Smearing bounds for a quantum plasma of three species

Point charges Z fill space on a rigid background of charge density −3/(4πr_s³), with Coulomb forces, in Hartree units. We bound the ground-state energy per particle, ε, at r_s = 0.03, 0.15, 1 and 5.

Species | Fixed share | Z | Mass | Statistics
A | 0.2 | 1 | 1 | Bose
B | 0.4 | 2 | 3 | Fermi, one flavour
C | 0.4 | 5 | 5 | Bose

Bounds are rounded outwards (lower ones down, upper ones up), and each species' trial energy is rounded up. Gaps come from the printed numbers.

Following Lieb and Narnhofer, smear each charge over a radius R, with a share Q(y) of it within yR. By Newton's theorem that lowers the repulsion, and with the self-energies Z²α/R added the electrostatic energy is positive. Here α = (1 + ∫₀¹Q²/y² dy)/2. The background costs ZβR²/(2r_s³) more, with β = ∫₀¹y² dQ. The best R = r_s∛(Zα/β) bounds the potential energy by −cZ^(5/3)/r_s, where c = (3/2)∛(α²β).

(a) The density ∝ y³(1 + 3y³)(1 − y³) has Q = (6/5)y⁶ + (8/5)y⁹ − (9/5)y¹², so Q²/y² = (36/25)y¹⁰ + (96/25)y¹³ − (44/25)y¹⁶ − (144/25)y¹⁹ + (81/25)y²². Then 2α = 1 + 36/275 + 48/175 − 44/425 − 36/125 + 81/575 = 4344948/3763375, and β = 9/10 + 72/55 − 54/35 = 513/770. So ∛(α/β) = 0.9533 and c ≤ 0.9083.

(b) The density ∝ (1 + 4y²)(1 − y²)/y has Q = (6/7)y² + (9/7)y⁴ − (8/7)y⁶, so Q²/y² = (36/49)y² + (108/49)y⁴ − (15/49)y⁶ − (144/49)y⁸ + (64/49)y¹⁰. Then 2α = 1 + 12/49 + 108/245 − 15/343 − 16/49 + 64/539 = 27056/18865, and β = 3/7 + 6/7 − 6/7 = 3/7. So ∛(α/β) = 1.187 and c ≤ 0.9061.

(c) The density ∝ y³(1 + 5y³)(1 − y²) has Q = (132/113)y⁶ − (99/113)y⁸ + (440/113)y⁹ − (360/113)y¹¹, so Q²/y² = (17424/12769)y¹⁰ − (26136/12769)y¹² + (116160/12769)y¹³ + (9801/12769)y¹⁴ − (182160/12769)y¹⁵ + (193600/12769)y¹⁶ + (71280/12769)y¹⁷ − (316800/12769)y¹⁸ + (129600/12769)y²⁰. Then 2α = 1 + 1584/12769 − 26136/165997 + 58080/89383 + 3267/63845 − 11385/12769 + 193600/217073 + 3960/12769 − 316800/242611 + 43200/89383 = 2168330571/1876596085, and β = 99/113 − 396/565 + 360/113 − 3960/1469 = 4887/7345. So ∛(α/β) = 0.9540 and c ≤ 0.9084.

The uniform ball has α = β = 3/5 and c = 9/10, the best of these. Here ⟨Z^(5/3)⟩ = 0.2 + 0.4 × 3.1748 + 0.4 × 14.620 = 7.3179, which one radius for all would raise to ∛(⟨Z²⟩²⟨Z⟩) = ∛(11.8² × 3) = 7.4753. Ideal Fermi seas bound the kinetic energy by (0.4 × 0.15259)/r_s² = 0.061036/r_s². From above, fermions take the best of a Fermi sea and a polarized determinant of Gaussians on a bcc lattice while bosons take a Bogoliubov state or a bcc crystal of Gaussians. The species are either mixed but independent, or apart in neutral domains, and the table has each one's energy per particle.

r_s | 0.03 | 0.15 | 1 | 5
ε ≥, uniform balls of one radius | −156.5 | −42.14 | −6.667 | −1.344
ε ≥, (a) | −153.8 | −41.60 | −6.586 | −1.327
ε ≥, (b) | −153.3 | −41.50 | −6.570 | −1.324
ε ≥, (c) | −153.8 | −41.61 | −6.587 | −1.328
ε ≥, uniform balls with R ∝ ∛Z | −151.8 | −41.20 | −6.526 | −1.315
A mixed | −2.5 (Bogoliubov) | −0.69 (Bogoliubov) | −0.129 (Bogoliubov) | −0.038 (crystal)
B mixed | 130.3 (sea) | −1.08 (sea) | −1.199 (crystal) | −0.309 (crystal)
C mixed | −150.8 (crystal) | −55.17 (crystal) | −10.217 (crystal) | −2.178 (crystal)
ε ≤, mixed | −8.7 | −22.63 | −4.592 | −1.002
A apart | −5.2 (Bogoliubov) | −1.46 (Bogoliubov) | −0.293 (Bogoliubov) | −0.066 (Bogoliubov)
B apart | 348.2 (sea) | 4.16 (sea) | −1.626 (crystal) | −0.458 (crystal)
C apart | −164.7 (Bogoliubov) | −61.50 (crystal) | −11.595 (crystal) | −2.485 (crystal)
ε ≤, apart | 72.4 | −23.22 | −5.347 | −1.190
best gap/(0.9⟨Z^(5/3)⟩/r_s) | 65% | 41% | 18% | 9.5%